Quantum Max Cut on a tree with 12 vertices

On 12 qubits, hᵢⱼ = (1 − SWAPᵢⱼ)/2 projects on a singlet. Bound the top eigenvalue λ of Σ hᵢⱼ over the 11 edges 1–2, 2–3, 2–11, 3–4, 4–5, 4–6, 4–8, 7–8, 9–10, 10–11, 11–12.

Bounds are rounded outwards (lower ones down, upper ones up). Percentages come from the printed bounds, and the share of λ that the matching achieves is rounded down.

Any state's score bounds λ from below. A maximum cut, {1,3,5,6,8,9,11} | {2,4,7,10,12}, takes every edge, and scores 11/2 as a product state. Singlets on the matching 2–3, 4–6, 7–8, 9–10, 11–12 leave 1/4 on the other edges, and score 5 + 6/4 = 6.5.

From above, a star of d edges has Σh ≤ (d+1)/2, so the positive parts of 2⟨h⟩ − 1 form a fractional matching. Its dual, yᵢ + yⱼ ≥ 1 with y = 1 on {2,4,7,9,11} (0 elsewhere), gives λ ≤ (11 + 5)/2 = 8.

Squares of Hermitian operators are nonnegative, and expand by h² = h and {hᵢⱼ, hᵢₖ} = (hᵢⱼ + hᵢₖ − hⱼₖ)/2.
  (8 − 5(h₁,₂ + h₂,₃) − 2h₂,₁₁)² = 64 − 37.5(h₁,₂ + h₂,₃) − 18h₂,₁₁ − 12.5h₁,₃ − 5(h₁,₁₁ + h₃,₁₁), weight 26
  (9 − 4(h₃,₄ + h₄,₅ + h₄,₆) − 2h₄,₈)² = 81 − 36(h₃,₄ + h₄,₅ + h₄,₆) − 20h₄,₈ − 8(h₃,₅ + h₃,₆ + h₅,₆) − 4(h₃,₈ + h₅,₈ + h₆,₈), weight 27
  (9 − 3h₄,₈ − 8h₇,₈)² = 81 − 33h₄,₈ − 68h₇,₈ − 12h₄,₇, weight 13
  (9 − 8h₉,₁₀ − 3h₁₀,₁₁)² = 81 − 68h₉,₁₀ − 33h₁₀,₁₁ − 12h₉,₁₁, weight 14
  (9 − 3(h₂,₁₁ + h₁₀,₁₁) − 7h₁₁,₁₂)² = 81 − 30(h₂,₁₁ + h₁₀,₁₁) − 56h₁₁,₁₂ − 4.5h₂,₁₀ − 10.5(h₂,₁₂ + h₁₀,₁₂), weight 17
The weighted sum is ≥ 0, with constant 26×64 + 27×81 + 13×81 + 14×81 + 17×81 = 7415. Dropping non-edges, each coefficient of −h should reach 972:
  1–2: 26×37.5 = 975
  2–3: 26×37.5 = 975
  2–11: 26×18 + 17×30 = 978
  3–4: 27×36 = 972
  4–5, 4–6: 27×36 = 972
  4–8: 27×20 + 13×33 = 969, short by 3
  7–8: 13×68 = 884, short by 88
  9–10: 14×68 = 952, short by 20
  10–11: 14×33 + 17×30 = 972
  11–12: 17×56 = 952, short by 20
Since h ≤ 1, λ ≤ (7415 + 131)/972 < 7.7634.

Diagonalization certifies 7.5034 ≤ λ ≤ 7.5035. Measured from the lower end, the stars are 6.6% off and these squares 3.5%. At level k of a hierarchy, a semidefinite program finds the best sum of squares of degree-k polynomials in Paulis or swaps:
  Pauli level 1 (56 moments): λ ≤ 11.0001, 47% off
  swap level 1 (1136 moments, 0.9 s): λ ≤ 7.5357, 0.43% off
  Pauli level 2 (1136 moments, 1 s): λ ≤ 7.5187, 0.20% off
  swap level 1 plus products of two edges (2058 moments, 4 s): λ ≤ 7.5045, 0.015% off

Uncertified ⟨h⟩ at swap level 1 (in brackets, the top eigenstate), for one edge of each symmetry class: 0.77 (0.79) on 1–2, 0.66 (0.63) on 2–3, 0.48 (0.47) on 2–11, 0.60 (0.57) on 3–4, 0.66 (0.67) on 4–5, 0.47 (0.46) on 4–8, 0.94 (0.94) on 7–8, 0.93 (0.94) on 9–10, 0.49 (0.49) on 10–11, 0.88 (0.88) on 11–12.

By the printed squares alone, the matching achieves 6.5/7.7634 ≥ 83.7% of λ.